Barta and Temple with polynomials for a Coulomb-plus-quadratic potential in a ball

(a) A particle in the unit ball, with ψ = 0 on the boundary, has H = −∇² + V with V = −1/r − 2r² (ħ²/2m = 1). E₀ is its lowest energy. Enclose E₀.
(b) As in (a), with V = −1/r − 12r².

Bounds are rounded outwards (lower ones down, upper ones up), the second level without V is rounded down, and energy variances are rounded up. Gaps and percentages come from the rounded numbers as printed.

(a) The ground state has no node, so work among radial states. Here ∇²ψ = ψ″ + 2ψ′/r, with weight r².

If ψ > 0 inside, Barta's inequality gives E₀ ≥ inf U, where U = Hψ/ψ.

For ψ = (1 − r)(1 − r/3) = 1 − 4r/3 + r²/3, Hψ = 5/(3r) − 2/3 − r/3 − 2r² + 8r³/3 − 2r⁴/3, and
  r(3 − r)(1 − r)(U − 31/6) = 5 − 35r/2 + 59r²/3 − 67r³/6 + 8r⁴ − 2r⁵ = (r − 1/2)²[(r − 1/2)²(4 − 2r) + (43/15 − r/6)] + (289/30)(r − 11/17)² ≥ 0
so E₀ ≥ 31/6 > 5.16666.

For ψ = (1 − r)(1 + r/2 − 2r²/3) = 1 − r/2 − 7r²/6 + 2r³/3, Hψ = 15/2 − 41r/6 − 8r²/3 + r³ + 7r⁴/3 − 4r⁵/3, and
  (6 + 3r − 4r²)(U − 168/25) = 117/25 − 404r/25 + 372r²/25 − 6r³ + 8r⁴ = (r − 1/2)²(499/140 + 2r + 8r²) + (7921/700)(r − 103/178)² ≥ 0
so E₀ ≥ 168/25 = 6.72.

Without V the second level of this sector is 4π² > 39. As for hydrogen, −(1/10)∇² − 1/r ≥ −(1/2)²/(1/10) = −5/2, which leaves 9/10 of the kinetic energy. As
  V + 1/r + 2 = 2 − 2r² = 2(1 − r²) ≥ 0
H's second level is E₁ ≥ 351/10 − 5/2 − 2 > 30 = ρ. If E₁ ≥ ρ, then (H − E₀)(H − ρ) ≥ 0, so a state of mean energy η < ρ and variance σ² gives Temple's bounds η − σ²/(ρ − η) ≤ E₀ ≤ η.

For ψ = 1 − r/2 − 7r²/6 + 2r³/3, (H − 7)ψ = 1/2 − 10r/3 + 11r²/2 − 11r³/3 + 7r⁴/3 − 4r⁵/3. Averaging over the normalized measure, ⟨rⁿ⟩ = 3/(n + 3). Then
  ‖ψ‖² = ⟨1 − r − 25r²/12 + 5r³/2 + 25r⁴/36 − 14r⁵/9 + 4r⁶/9⟩ = 1 − 3/4 − 5/4 + 5/4 + 25/84 − 7/12 + 4/27 = 85/756
  (ψ, (H − 7)ψ) = ⟨1/2 − 43r/12 + 79r²/12 − 79r³/36 − 161r⁴/36 + 49r⁵/9 − 9r⁶/2 + 28r⁷/9 − 8r⁸/9⟩ = 1/2 − 43/16 + 79/20 − 79/72 − 23/12 + 49/24 − 3/2 + 14/15 − 8/33 = −149/7920
  ‖(H − 7)ψ‖² = ⟨1/4 − 10r/3 + 299r²/18 − 121r³/3 + 2053r⁴/36 − 515r⁵/9 + 48r⁶ − 286r⁷/9 + 137r⁸/9 − 56r⁹/9 + 16r¹⁰/9⟩ = 1/4 − 5/2 + 299/30 − 121/6 + 2053/84 − 515/24 + 16 − 143/15 + 137/33 − 14/9 + 16/39 = 1811/360360
so η = 7 + (−149/7920)/(85/756) = 127771/18700 and σ² = (1811/360360)/(85/756) − (3129/18700)² < 0.0167. Thus E₀ ≥ 127771/18700 − 0.0167/(30 − 127771/18700) > 6.83195.

So 6.83195 ≤ E₀ ≤ 6.83268, a gap of 0.0074% of the kinetic energy (9.91). Numerically (uncertified) E₀ ≈ 6.832451. On the same scale the lower bounds 5.16666, 6.72000 and 6.83195 miss it by 17%, 1.1% and 0.0051%, and the upper by 0.0023%.

(b) For ψ = (1 − r)(1 + r/2) = 1 − r/2 − r²/2, Hψ = 7/2 + r/2 − 12r² + 6r³ + 6r⁴, and
  (1 − r)(2 + r)(U − 17/6) = 4/3 + 23r/6 − 127r²/6 + 12r³ + 12r⁴ = r(r − 7/12)²(26 + 12r) + (61/12)(r − 1/2)² + 1/16 + 5r/72 ≥ 0
so E₀ ≥ 17/6 > 2.833.

As for hydrogen, −(1/10)∇² − 1/r ≥ −(1/2)²/(1/10) = −5/2, which leaves 9/10 of the kinetic energy. As
  V + 1/r + 12 = 12 − 12r² = 12(1 − r²) ≥ 0
H's second level is E₁ ≥ 351/10 − 5/2 − 12 > 20 = ρ.

For ψ = 1 − r/3 − 4r²/3 + 2r³/3, (H − 4)ψ = −1/(3r) + 13/3 − 16r/3 − 22r²/3 + 4r³/3 + 16r⁴ − 8r⁵. Averaging over the normalized measure, ⟨rⁿ⟩ = 3/(n + 3). Then
  ‖ψ‖² = ⟨1 − 2r/3 − 23r²/9 + 20r³/9 + 4r⁴/3 − 16r⁵/9 + 4r⁶/9⟩ = 1 − 1/2 − 23/15 + 10/9 + 4/7 − 2/3 + 4/27 = 247/1890
  (ψ, (H − 4)ψ) = ⟨−1/(3r) + 40/9 − 19r/3 − 104r²/9 + 124r³/9 + 196r⁴/9 − 20r⁵ − 160r⁶/9 + 64r⁷/3 − 16r⁸/3⟩ = −1/2 + 40/9 − 19/4 − 104/15 + 62/9 + 28/3 − 15/2 − 160/27 + 32/5 − 16/11 = 17/5940
  ‖(H − 4)ψ‖² = ⟨1/(9r²) − 26/(9r) + 67/3 − 124r/3 − 36r² + 712r³/9 + 1652r⁴/9 − 2336r⁵/9 − 1328r⁶/9 + 160r⁷ + 704r⁸/3 − 256r⁹ + 64r¹⁰⟩ = 1/3 − 13/3 + 67/3 − 31 − 108/5 + 356/9 + 236/3 − 292/3 − 1328/27 + 48 + 64 − 64 + 192/13 = 362/1755
so η = 4 + (17/5940)/(247/1890) = 21855/5434 and σ² = (362/1755)/(247/1890) − (119/5434)² < 1.58. Thus E₀ ≥ 21855/5434 − 1.58/(20 − 21855/5434) > 3.923.

So 3.923 ≤ E₀ ≤ 4.022, a gap of 1.0% of the kinetic energy (9.93). Numerically (uncertified) E₀ ≈ 3.9852. On the same scale the lower bounds 2.833 and 3.923 miss it by 12% and 0.63%, and the upper by 0.37%.